Rotating before bounding: eight Majorana fermions with seven couplings

The γᵢ are Hermitian, with γᵢγⱼ + γⱼγᵢ = 2δᵢⱼ, and act on 16 states, of both fermion parities. A string is a Hermitian product such as iγ₁γ₂, and squares to 1. Enclose the lowest eigenvalue E₀ of
  (a) H = 3iγ₂γ₃ + 3iγ₃γ₄ − iγ₇γ₈ − γ₁γ₃γ₅γ₆ − 2γ₁γ₆γ₇γ₈ + 3γ₂γ₃γ₅γ₈ − 2γ₄γ₅γ₆γ₈
  (b) H = 4iγ₂γ₃ + 4iγ₃γ₄ + iγ₇γ₈ − 3γ₁γ₃γ₅γ₆ − 4γ₁γ₆γ₇γ₈ + 4γ₂γ₃γ₅γ₈ + 4γ₄γ₅γ₆γ₈

Bounds, including intermediate ones, are rounded outwards (lower ones down, upper ones up). Percentages come from the rounded numbers as printed.

(a) A sum Σ aP of mutually anticommuting strings squares to Σ a², so it is at least −√(Σ a²). Splitting the terms into such groups,
  3iγ₂γ₃ + 3iγ₃γ₄ − γ₁γ₃γ₅γ₆ ≥ −√(9 + 9 + 1) = −√19
  3γ₂γ₃γ₅γ₈ − 2γ₁γ₆γ₇γ₈ ≥ −√(9 + 4) = −√13
  −2γ₄γ₅γ₆γ₈ − iγ₇γ₈ ≥ −√(4 + 1) = −√5
and E₀ ≥ −√5 − √13 − √19 ≥ −10.2006.

A unitary U = exp(iθG/2) keeps the spectrum but changes this bound, so G and θ can be chosen to improve it. A string P that anticommutes with G becomes U†PU = cP + i·sPG, where c = cos θ and s = sin θ. G = γ₃γ₅γ₆γ₈ with c = 0.96, s = 0.28 sends
  3iγ₂γ₃ → (72i/25)γ₂γ₃ − 0.84γ₂γ₅γ₆γ₈, 3iγ₃γ₄ → (72i/25)γ₃γ₄ + 0.84γ₄γ₅γ₆γ₈, −iγ₇γ₈ → −(24i/25)γ₇γ₈ + 0.28γ₃γ₅γ₆γ₇, −γ₁γ₃γ₅γ₆ → −0.96γ₁γ₃γ₅γ₆ + (7i/25)γ₁γ₈, 3γ₂γ₃γ₅γ₈ → 2.88γ₂γ₃γ₅γ₈ + (21i/25)γ₂γ₆, −2γ₄γ₅γ₆γ₈ → −1.92γ₄γ₅γ₆γ₈ + (14i/25)γ₃γ₄
and gives H′ = (72i/25)γ₂γ₃ − 0.84γ₂γ₅γ₆γ₈ + (86i/25)γ₃γ₄ − 1.08γ₄γ₅γ₆γ₈ − (24i/25)γ₇γ₈ + 0.28γ₃γ₅γ₆γ₇ − 0.96γ₁γ₃γ₅γ₆ + (7i/25)γ₁γ₈ − 2γ₁γ₆γ₇γ₈ + 2.88γ₂γ₃γ₅γ₈ + (21i/25)γ₂γ₆.

Grouping again,
  (72i/25)γ₂γ₃ + (86i/25)γ₃γ₄ − 0.96γ₁γ₃γ₅γ₆ + 0.28γ₃γ₅γ₆γ₇ ≥ −4.597
  (21i/25)γ₂γ₆ + 2.88γ₂γ₃γ₅γ₈ − 2γ₁γ₆γ₇γ₈ ≥ −3.606
  (7i/25)γ₁γ₈ − 0.84γ₂γ₅γ₆γ₈ − 1.08γ₄γ₅γ₆γ₈ − (24i/25)γ₇γ₈ ≥ −1.695
so E₀ ≥ −9.898.

For an upper bound, use the original H and start from the uniform mixture with iγ₂γ₃ = iγ₄γ₆ = iγ₅γ₈ = −1. Apply U in turn for
  G = iγ₁γ₂γ₃γ₅γ₆γ₇, c₁ = 4/5, s₁ = −3/5
  G = iγ₂γ₄, c₂ = 12/13, s₂ = −5/13
  G = γ₁γ₂γ₅γ₆, c₃ = 24/25, s₃ = 7/25
Only products of the fixed strings have nonzero means in the starting state, so ⟨iγ₂γ₃⟩ = −c₂c₃ = −288/325, ⟨iγ₃γ₄⟩ = s₂ = −5/13, ⟨iγ₇γ₈⟩ = 0, ⟨γ₁γ₃γ₅γ₆⟩ = c₂s₃ = 84/325, ⟨γ₁γ₆γ₇γ₈⟩ = −s₁ = 3/5, ⟨γ₂γ₃γ₅γ₈⟩ = −c₁c₂ = −48/65, ⟨γ₄γ₅γ₆γ₈⟩ = c₂ = 12/13. This gives ⟨H⟩ = 3·(−288/325) + 3·(−5/13) − 84/325 − 2·(3/5) + 3·(−48/65) − 2·(12/13) = −3033/325 ≤ −9.3323.

Hence −9.898 ≤ E₀ ≤ −9.3323, a gap of 6.1% of the trial energy's depth below the spectrum's mean (at 0). Numerically (uncertified) E₀ ≈ −9.5472, so the lower bound has 62% of the slack.

(b) Grouping the terms,
  4iγ₂γ₃ + 4iγ₃γ₄ − 3γ₁γ₃γ₅γ₆ ≥ −√(16 + 16 + 9) = −√41
  4γ₂γ₃γ₅γ₈ − 4γ₁γ₆γ₇γ₈ ≥ −√(16 + 16) = −4√2
  4γ₄γ₅γ₆γ₈ + iγ₇γ₈ ≥ −√(16 + 1) = −√17
and E₀ ≥ −4√2 − √17 − √41 ≥ −16.1831.

G = γ₃γ₅γ₆γ₈ with c = 0.6, s = 0.8 sends
  4iγ₂γ₃ → (12i/5)γ₂γ₃ − 3.2γ₂γ₅γ₆γ₈, 4iγ₃γ₄ → (12i/5)γ₃γ₄ + 3.2γ₄γ₅γ₆γ₈, iγ₇γ₈ → (3i/5)γ₇γ₈ − 0.8γ₃γ₅γ₆γ₇, −3γ₁γ₃γ₅γ₆ → −1.8γ₁γ₃γ₅γ₆ + (12i/5)γ₁γ₈, 4γ₂γ₃γ₅γ₈ → 2.4γ₂γ₃γ₅γ₈ + (16i/5)γ₂γ₆, 4γ₄γ₅γ₆γ₈ → 2.4γ₄γ₅γ₆γ₈ − (16i/5)γ₃γ₄
and gives H′ = (12i/5)γ₂γ₃ − 3.2γ₂γ₅γ₆γ₈ − (4i/5)γ₃γ₄ + 5.6γ₄γ₅γ₆γ₈ + (3i/5)γ₇γ₈ − 0.8γ₃γ₅γ₆γ₇ − 1.8γ₁γ₃γ₅γ₆ + (12i/5)γ₁γ₈ − 4γ₁γ₆γ₇γ₈ + 2.4γ₂γ₃γ₅γ₈ + (16i/5)γ₂γ₆.

Grouping again,
  (12i/5)γ₂γ₃ − (4i/5)γ₃γ₄ − 1.8γ₁γ₃γ₅γ₆ − 0.8γ₃γ₅γ₆γ₇ ≥ −3.207
  (16i/5)γ₂γ₆ + 2.4γ₂γ₃γ₅γ₈ − 4γ₁γ₆γ₇γ₈ ≥ −5.657
  (12i/5)γ₁γ₈ − 3.2γ₂γ₅γ₆γ₈ + 5.6γ₄γ₅γ₆γ₈ + (3i/5)γ₇γ₈ ≥ −6.908
so E₀ ≥ −15.772.

For an upper bound, use the original H and start from the uniform mixture with iγ₂γ₃ = γ₄γ₅γ₆γ₈ = −1, γ₁γ₆γ₇γ₈ = 1. Apply U in turn for
  G = iγ₁γ₂γ₃γ₅γ₆γ₇, c₁ = 21/29, s₁ = 20/29
  G = γ₁γ₂γ₅γ₆, c₂ = 4/5, s₂ = 3/5
  G = γ₃γ₅γ₆γ₈, c₃ = 24/25, s₃ = 7/25
Then ⟨iγ₂γ₃⟩ = −c₂c₃ = −96/125, ⟨iγ₃γ₄⟩ = −s₃ = −7/25, ⟨iγ₇γ₈⟩ = 0, ⟨γ₁γ₃γ₅γ₆⟩ = s₂c₃ = 72/125, ⟨γ₁γ₆γ₇γ₈⟩ = c₁ = 21/29, ⟨γ₂γ₃γ₅γ₈⟩ = −s₁c₃ = −96/145, ⟨γ₄γ₅γ₆γ₈⟩ = −c₃ = −24/25. This gives ⟨H⟩ = 4·(−96/125) + 4·(−7/25) − 3·(72/125) − 4·(21/29) + 4·(−96/145) + 4·(−24/25) ≤ −15.3048.

Hence −15.772 ≤ E₀ ≤ −15.3048, a gap of 3.1% of the trial energy's depth below the spectrum's mean (at 0). Numerically E₀ ≈ −15.4615, so the lower bound has 66% of the slack.